Weighted clusters for the spin-1/2 J–Q model on the pendant-spin body-centred cubic lattice, J = (1, 0.3), Q = 1

Spins 1/2 sit on the infinite body-centred cubic lattice with one extra site hanging from every site. Its 3D cell has two sites (A, B), and A(1,0,0) is A shifted by (1,0,0) cells. Each cell's five bonds form two symmetry classes:
class 1, J₁ = 1: A–A(1,0,0), A–A(0,1,0), A–A(0,0,1), A–A(1,1,1) (making a connected net)
class 2, J₂ = 0.3: A–B (to the pendant sites, making dimers)
H = Σ J Sᵢ·Sⱼ − Q Σ R counts each bond once, with Q = 1 and ħ = 1. Each cell has a term R on the rings A–A(0,0,1)–A(0,1,1)–A(0,1,0), A–A(0,0,1)–A(1,0,1)–A(1,0,0), A–A(0,0,1)–A(1,1,2)–A(1,1,1), A–A(0,1,0)–A(1,1,0)–A(1,0,0), A–A(0,1,0)–A(1,2,1)–A(1,1,1) and A–A(1,0,0)–A(2,1,1)–A(1,1,1). On a ring 1–2–3–4, R = Π₁₂Π₃₄ + Π₁₄Π₂₃, with the singlet projector Πᵢⱼ = 1/4 − Sᵢ·Sⱼ. Bound the ground-state energy per site, e.

Bounds are rounded outwards (lower ones down, upper ones up). Unless stated otherwise, gaps and percentages come from the printed numbers.

Let c₁, c₂ be the means of ⟨S·S⟩ over each class and r that of ⟨R⟩ over the rings. Then e = 2c₁ + 0.15 c₂ − 3r. One bond has S·S = −3/4, 1/4 at total spin 0, 1, with levels −0.75, 0.25 in class 1; −0.225, 0.075 in class 2. R lies between 0 and 3/2. Term by term, e ≥ −2 × 0.75 − (1/2) × 0.225 − 3 × 1.5 = −6.1125.

Any state bounds e from above. These repeat a unit along the given cell vectors, perhaps with commuting or disjoint gates on top, so that interval arithmetic can evaluate them on the infinite lattice.
optimized unit | repeated by | e ≤
four unentangled spins | (1,1,0) (1,0,1) (0,1,1) | −2.0375 + 10⁻⁶
one 16-site cluster | (2,2,2) (1,0,−1) (0,2,0) | −2.1730
one 16-site cluster joined by two 4-site gates | (2,2,2) (1,0,−1) (0,2,0) | −2.2574

For Anderson's cluster bound, spread one cell's total couplings, 4 for c₁, 0.3 for c₂ and −6 for r, over the matching terms in a cluster, to make an operator W. Averaged over its symmetry copies, ⟨W⟩ = 2e in the ground state, so e ≥ λ/2 for its lowest eigenvalue λ. The weights can be tuned, and other terms added with weights that cancel over equivalent places, since neither changes that average. These are six of 35 clusters tried with tuned weights, each the best trade-off of bound and simplicity in its size range, except IV, picked as a weaker contrast:
I, a class-1 square with three of its 26 neighbours: A, A(1,0,0), A(1,1,0), A(0,1,0), B(0,1,0), A(0,0,−1), A(1,1,1)
II, a class-1 bond with seven of its 16 neighbours: A, A(1,0,0), B, A(0,−1,0), A(0,0,−1), A(1,1,1), A(1,1,0), A(1,0,1), A(0,−1,−1)
III, a class-1 square with seven of its 26 neighbours: A, A(1,0,0), A(1,1,0), A(0,1,0), B(0,1,0), A(0,0,−1), A(1,1,1), A(−1,0,−1), A(0,1,1), A(0,1,−1), A(1,2,1)
IV, a class-1 hexagon with two of its 38 neighbours and four further sites: A, A(1,0,0), A(1,−1,0), A(1,−1,1), A(0,−1,1), A(0,0,1), A(0,−1,0), A(1,0,1), A(−1,−2,−1), A(2,1,2), B(−1,−2,−1), B(2,1,2)
V, A with its nine neighbours and three further sites: A, A(−1,0,0), A(1,0,0), A(0,−1,0), A(0,0,−1), A(1,1,1), B, A(0,1,0), A(0,0,1), A(−1,−1,−1), A(−1,−1,0), A(−1,0,−1), A(0,1,1)
VI, A with its nine neighbours and six further sites: A, B, A(1,0,0), A(−1,0,0), A(0,1,0), A(0,−1,0), A(0,0,1), A(0,0,−1), A(1,1,1), A(−1,−1,−1), A(1,1,0), A(−1,−1,0), A(1,0,1), A(−1,0,−1), A(0,1,1), A(0,−1,−1)

The table has certified lower bounds on e, with the number of free weights in brackets. The gap is from a row's best bound to the best trial state's energy, relative to 1.8824, that state's depth below the infinite-temperature energy −0.375.
cluster | sites | bonds by class | equal weights | tuned weights | added pair terms | added four-site terms | gap | seconds
I | 7 | 8+1 | −3.7013 | −3.7001 (3) | −3.5525 (6) | −3.5523 (15) | 69% | 0.1
II | 9 | 13+1 | −4.0361 | −3.5029 (4) | −3.5022 (7) | −3.5020 (33) | 66% | 0.3
III | 11 | 16+1 | −3.2517 | −2.9497 (6) | −2.9156 (15) | −2.8561 (141) | 32% | 26
IV | 12 | 15+2 | −4.0538 | −3.2193 (3) | −3.2072 (5) | −3.1571 (17) | 48% | 2
V | 13 | 20+1 | −3.1896 | −2.6993 (8) | −2.6663 (21) | not run | 22% | 3
VI | 16 | 32+1 | −3.0700 | −2.6381 (2) | −2.6205 (4) | not run | 19% | 14
On VI, tuned weights close 53% of the gap from −3.0700 and added pair terms 2.2%. The 11 sites of III beat the 12 of IV by 0.301.

Number the sites of VI from 1 to 16. Each row's terms share its weight evenly.
for | terms | equal weight | mean in a ground state of that W | tuned weight
c₁ | 1–3, 1–4, 1–5, 1–6, 1–7, 1–8, 1–9, 1–10 | 1 | −0.270 | 11.1
c₁ | 3–11, 3–13, 3–16, 4–12, 4–14, 4–15, 5–11, 5–14, 5–15, 6–12, 6–13, 6–16, 7–12, 7–13, 7–15, 8–11, 8–14, 8–16, 9–11, 9–13, 9–15, 10–12, 10–14, 10–16 | 3 | −0.347 | −7.1
c₂ | 1–2 | 0.3 | −0.158 | 0.3
r | 1–5–11–3, 1–7–13–3, 1–7–15–5, 4–1–9–15, 6–1–9–13, 8–1–9–11, 10–12–7–1, 10–14–5–1, 10–16–3–1, 12–4–1–6, 14–4–1–8, 16–6–1–8 | −3 | 0.720 | −5.6
r | 3–13–9–11, 5–15–9–11, 7–15–9–13, 10–12–4–14, 10–12–6–16, 10–14–8–16, 12–4–15–7, 12–6–13–7, 14–4–15–5, 14–8–11–5, 16–6–13–3, 16–8–11–3 | −3 | 0.874 | −0.4
Equal weights let r be 0.720 on 1–5–11–3 but 0.874 on the equivalent 3–13–9–11. Tuning gives these two terms the weights −0.47 and −0.033, and both means become 0.666 in a mixture of the tuned W's lowest states. For total Sᶻ = 0, 1, 2, 3, 4, W's lowest levels are −5.2764, −5.2764, −5.2648, −5.2648, −5.2648, and no other sector goes below the least of them. With these rounded weights, interval Cholesky factorization proves W ≥ −5.2765, so e ≥ −2.6383. The table's −2.6381 comes from a separate certificate, with the weights tuned to seven decimals.

That optimum still tells apart operators that the lattice makes equivalent. Added terms equalize the sets (a) and (b) in turn.
set | added terms | mean just before its turn | weight
(a) | S·S on 1–11, 1–12, 1–13, 1–14, 1–15, 1–16 | 0.226 | −4.38
(a) | S·S on 3–6, 3–8, 3–9, 4–5, 4–7, 4–10, 5–8, 5–9, 6–7, 6–10, 7–9, 8–10 | 0.244 | 4.38
(b) | S·S on 3–5, 3–7, 3–10, 4–6, 4–8, 4–9, 5–7, 5–10, 6–8, 6–9, 7–10, 8–9 | 0.244 | 1.88
(b) | S·S on 11–13, 11–14, 11–15, 11–16, 12–13, 12–14, 12–15, 12–16, 13–15, 13–16, 14–15, 14–16 | 0.240 | −1.88
The five earlier weights are now 13, −9, 0.3, −5.12, −0.88. With this rounding, W ≥ −5.2416, so e ≥ −2.6208, a gain of 0.0175. With unrounded weights, the two steps bring 93% and 7% of the gain. The table's −2.6205 comes from a separate certificate, with the weights tuned to seven decimals.

The best lower bound is the table's entry for VI with added pair terms, whose certificate isn't printed. So −2.6205 ≤ e ≤ −2.2574, which is 0.2199 to 0.5830 below the unentangled state's −2.0375. Diagonalizing 20 sites with periods (2,2,0) (1,0,2) (1,−1,−1) gives an uncertified −1.4472, which the upper bound rules out for the infinite lattice.
uncertified mean | optimum of cluster VI | best trial state | difference × coefficient in e
c₁ | −0.3059 | −0.2731 | 0.0656
c₂ | −0.2006 | −0.2407 | −0.0060
r | 0.6595 | 0.5584 | 0.3033
The last column adds up to 0.3629, which differs from cluster VI's gap of 0.3631 owing to rounding.

Retuning cluster V, without added terms, at other values of Q gives these bounds, beside its uncertified means:
Q | e ≥ | c₁ | c₂ | r
0.25 | −1.1541 | −0.31 | −0.22 | 0.67
0.5 | −1.6648 | −0.30 | −0.21 | 0.69
0.75 | −2.1808 | −0.30 | −0.20 | 0.69
1.25 | −3.2192 | −0.29 | −0.18 | 0.69
1.5 | −3.7399 | −0.29 | −0.18 | 0.69
2 | −4.7830 | −0.29 | −0.18 | 0.70
Used as a trial state at another Q, the original ground state has energy e + (−3r)(Q − 1), which can't be below that row's bound. Since e ≤ −2.2574, Q = 2 gives r ≤ (−4.7830 + 2.2574)/(−3) ≤ 0.842 and Q = 0.25 gives r ≥ (−1.1541 + 2.2574)/2.25 ≥ 0.490.